Ground-space overlaps and the gap of an AKLT chain with biaxial anisotropy

On an infinite chain with the Cartesian spin-1 states |x⟩, |y⟩, |z⟩, Ω has amplitudes ⋯A(s₁)A(s₂)⋯, where
A(x) = [[0,1], [1,0]]
A(y) = [[0,3], [−3,0]]
A(z) = [[6,0], [0,−6]]
In H = Σhᵢ, each h projects 2 adjacent sites on the kernel of their density matrix in Ω. Bound the bulk gap Δ.

All bounds are rounded outwards (lower ones down, upper ones up). Percentages come from the printed bounds.

The entries of A(s₁)A(s₂) give the 2-site states that occur in Ω:
(1,1): |xx⟩ − 3|xy⟩ + 3|yx⟩ − 9|yy⟩ + 36|zz⟩
(1,2): −6|xz⟩ − 18|yz⟩ + 6|zx⟩ + 18|zy⟩
(2,1): 6|xz⟩ − 18|yz⟩ − 6|zx⟩ + 18|zy⟩
(2,2): |xx⟩ + 3|xy⟩ − 3|yx⟩ − 9|yy⟩ + 36|zz⟩
They span 4 of 9 dimensions. Products of length 2 span all 2×2 matrices and 3 sites have exactly 4 zero-energy states. So on any longer stretch those differ only by their end indices, and Ω is the infinite chain's only one.

Lower bounds. Let εₘ be the least nonzero level of m consecutive terms with open ends. Terms more than 1 apart commute, so their products are ≥ 0, and ‖h‖ ≤ 1. Squaring the block and adding its translates, as Knabe did, then gives Δ ≥ (mεₘ − 1)/(m − 1), which no length below makes positive. A semidefinite program also finds a γ for which H² − γH splits into positive m-term pieces and positive distant products, so Δ ≥ γ.
m | largest matrix | εₘ ≥ | unknowns in the program | γ | seconds
2 | 7 | 1/2 | 6 | none | 0.01
3 | 21 | 0.2932 | 78 | 0.000504 | 0.05
4 | 61 | 0.1915 | 780 | 0.000726 | 0.7
5 | 183 | 0.1347 | 7260 | 0.000839 | 76
6 | 547 | 0.0998 | – | not run | 1

The transfer map E(X) = ΣA(s)XA(s)ᵀ is [[36,10], [10,36]] on X₁₁,X₂₂ and [[−36,−8], [−8,−36]] on X₁₂,X₂₁. From (x + 44)(x + 28)(x − 26)(x − 46) = 0 its top eigenvalue is λ = 46, with left eigenvector L = diag(1, 1) and right R = diag(1, 1). The next in modulus is −44, so the correlation length is 22.5.

Inner products of n-site ground states are entries of Eⁿ, here block by block:
E²: [[1396,720], [720,1396]]; [[1360,576], [576,1360]]
E³: [[57456,39880], [39880,57456]]; [[−53568,−31616], [−31616,−53568]]
They fix δ = ‖G_XY G_YZ − G_XYZ‖, where G projects on the zero-energy states of adjacent stretches X, Y, Z. Following Fannes, Nachtergaele and Werner, cover the chain by blocks XY of m terms, s = |X| = |Z| sites apart. Each is at least εₘ(1 − G), and those projectors add up to an operator with gap at least 1 − 2δ. Averaging over the s placements gives Δ ≥ (s/m)εₘ(1 − 2δ):
2+1+2 sites: δ ≤ 0.666, no bound
2+2+2 sites: δ ≤ 0.499, Δ ≥ (2/3)·0.2932·0.002 ≥ 0.000390
3+2+3 sites: δ ≤ 0.598, no bound
3+3+3 sites: δ ≤ 0.496, Δ ≥ (3/5)·0.1347·0.008 ≥ 0.000646
4+3+4 sites: δ ≤ 0.566, no bound
Nachtergaele's martingale method instead sorts an excitation by the leftmost site Z at which it leaves the ground space. If YZ has n sites and m terms, X is infinite and δ√n < 1, then Δ ≥ εₘ(1 − δ√n)²/m:
∞+2+1 sites: δ ≤ 0.552, δ√3 ≤ 0.957, Δ ≥ 1/2·0.043²/2 ≥ 0.000462
∞+3+1 sites: δ ≤ 0.467, δ√4 ≤ 0.934, Δ ≥ 0.2932·0.066²/3 ≥ 0.000425
∞+4+1 sites: δ ≤ 0.408, δ√5 ≤ 0.913, Δ ≥ 0.1915·0.087²/4 ≥ 0.000362
∞+5+1 sites: δ ≤ 0.364, δ√6 ≤ 0.892, Δ ≥ 0.1347·0.108²/5 ≥ 0.000314
∞+6+1 sites: δ ≤ 0.329, δ√7 ≤ 0.871, Δ ≥ 0.0998·0.129²/6 ≥ 0.000276

One site has density matrix [[1,0,0], [0,9,0], [0,0,36]]/46. A single mode Σₓe^(ikx)(Oₓ − ⟨O⟩)Ω is orthogonal to Ω, so Δ is at most its energy f/S, where f and S are the Fourier sums over all x of ⟨O₀†HOₓ⟩ and of the connected Cₓ = ⟨O₀†Oₓ⟩. Cₓ and S come from unrounded values. Leaving out each O that repeats a bound:
O | ⟨O⟩ | C₀, C₁, C₂ | f | k | S | Δ ≤
|x⟩⟨x| | 1/46 | 45/2116, 0, 0 | 0.02221 − 0.02032 cos k | 0 | 45/2116 | 0.0889
|x⟩⟨y| | 0 | 9/46, −9/2116, −0.00240 | 145719/728962 − (44955/364481) cos k | 0 | 81/460 | 10/23
|x⟩⟨z| | 0 | 18/23, −9/529, 0.0104 | 0.7996 + 0.4254 cos k | π | 20/23 | 0.431
|y⟩⟨y| | 9/46 | 333/2116, 0, 0 | 0.2294 − 0.08531 cos k | 0 | 333/2116 | 0.916
|y⟩⟨z| | 0 | 18/23, −81/529, 0.146 | 0.918 + 0.307 cos k | π | 180/23 | 0.0781
|z⟩⟨x| | 0 | 1/46, −9/529, 0.0104 | 0.00675 − (4/689) cos k | π | 5/46 | 0.116
|z⟩⟨y| | 0 | 9/46, −81/529, 0.146 | 0.060756 + 0.015803 cos k | π | 333/46 | 0.00621
|z⟩⟨z| | 18/23 | 90/529, 0, 0 | 0.243 − 0.0972 cos k | 0 | 90/529 | 0.857
Optimizing a plane wave of one tensor that replaces the A's on 1, 2, 3, 4, 5 sites (8, 24, 72, 216, 648 parameters, 3 s) gives Δ ≤ 0.000988, 0.000988, 0.000988, 0.000988, 0.000988 at k = π.

So 0.000839 ≤ Δ ≤ 0.000988, a width of 15% of the upper bound. Overlapping blocks reach 65% of the upper bound, and the martingale method 47%.